Frustrating spins 1 on a ring of 7 with second-neighbour bonds

All 7 sites have spin s = 1. H = Σ J Sᵢ·Sⱼ over 14 bonds:
J = 1 on 1–3, 1–7, 2–3, 2–4, 2–7, 3–5, 4–5, 4–6, 5–7, 6–7
J = x on 1–2, 1–6, 3–4, 5–6
As x rises from 0, bound the first point x* at which the ground state's total spin changes.

Bounds are rounded outwards (lower ones down, upper ones up), and the intercepts and slopes of the states' lines are rounded up. Percentages come from the printed bounds.

Write H = A + xB. For x ≤ 0, Lieb–Mattis applies to the sublattices {1,2,5,6} and {3,4,7}, of spins 4×1 = 4 and 3×1 = 3, so S = 1. Let E be the lowest energy with S = 1, and F that of the other 7 sectors. Certified diagonalization (<0.1 s) gives, at x = 0:
S | multiplets | energy ≥ | slope ⟨B⟩ ≤
0 | 36 | −11.077 | 0.698
1 | 91 | −12.802 | 3.752
2 | 105 | −11.177 | 3.791
3 | 84 | −8.732 | 3.820
4 | 49 | −5.438 | 3.847
The 3 sectors left out have energy ≥ −1.249.

Split B into solvable pieces, with S(…) summing spins:
  0.5 S₁·S(2,6) ≥ −0.5×1×(2 + 1) = −1.5; likewise S₆·S(1,5)
  0.5 S₁·S₂ ≥ −0.5×1×(1 + 1) = −1; likewise S₅·S₆
  S₃·S₄ ≥ −1×(1 + 1) = −2
Pairs in several pieces get their full J: 2×0.5 = 1 on 1–2, 1–6 (and pairs equivalent by symmetry). So B ≥ −2×1.5 − 2×1 − 2 = −7. By Weyl, F ≥ −11.177 − 7x while E's state at x = 0 gives E ≤ −12.801 + 3.752x, so x* ≥ 1.624/10.752 ≥ 0.151.

E and F are concave, so they lie above their chords and below their states' lines ⟨A⟩ + x⟨B⟩. The spin holds while one of E's lines is under F's chords, and has changed once one of F's lines is under E's chords. A coarse scan first finds the spin changed at x = 1, so start there.
x = 1: E ≥ −10.434 with line −8.327 − 2.106x, and F ≥ −11.451 (S = 0) with line −9.158 − 2.292x.
  −12.801 + 3.752x minus F's chord is −1.624 at 0 and 2.402 at 1, so x* ≥ 1×1.624/4.026 ≥ 0.40.
  −9.158 − 2.292x minus E's chord is 3.644 at 0 and −1.016 at 1, so x* ≤ 1×3.644/4.66 ≤ 0.79.
x = 0.5: E ≥ −11.034 with line −12.597 + 3.129x, and F ≥ −10.932 (S = 0) with line −10.86 − 0.142x.
  [0, 0.5] is safe: at worst, at 0.5, −11.032 < −10.932.
  −12.597 + 3.129x minus F's chord is −0.1005 at 0.5 and 1.983 at 1, so x* ≥ 0.5 + 0.5×0.1005/2.0835 ≥ 0.524.
  −10.86 − 0.142x minus E's chord is 0.103 at 0.5 and −0.568 at 1, so x* ≤ 0.5 + 0.5×0.103/0.671 ≤ 0.577.
x = 0.6: E ≥ −10.739 with line −12.376 + 2.73x, and F ≥ −10.958 (S = 0) with line −10.718 − 0.398x.
  −12.597 + 3.129x minus F's chord is −0.1005 at 0.5 and 0.2384 at 0.6, so x* ≥ 0.5 + 0.1×0.1005/0.3389 ≥ 0.5296.
  −10.86 − 0.142x minus E's chord is 0.103 at 0.5 and −0.2062 at 0.6, so x* ≤ 0.5 + 0.1×0.103/0.3092 ≤ 0.5334.
x = 0.531: E ≥ −10.9381 with line −12.5449 + 3.0261x, and F ≥ −10.937 (S = 0) with line −10.8229 − 0.2148x.
  [0.5, 0.531] is safe: at worst, at 0.531, −10.938 < −10.937.
  −12.5449 + 3.0261x minus F's chord is −0.0010409 at 0.531 and 0.22876 at 0.6, so x* ≥ 0.531 + 0.069×0.0010409/0.2298009 ≥ 0.5313.
  −10.8229 − 0.2148x minus E's chord is 0.0011412 at 0.531 and −0.21278 at 0.6, so x* ≤ 0.531 + 0.069×0.0011412/0.2139212 ≤ 0.5314.

So 0.5313 ≤ x* ≤ 0.5314. The width is 0.019% of the lower end, and Weyl's bound reached 28% of that end. To first order in x, S = 0 would cross at (−11.077 + 12.802)/(3.752 − 0.698) ≈ 0.565. Classical spins start to cant near 0.474. Further diagonalization finds a ground state with S = 0 at x = 0.533, 1, 1.5, 2 and 3; S = 1 at x = 5 and 10.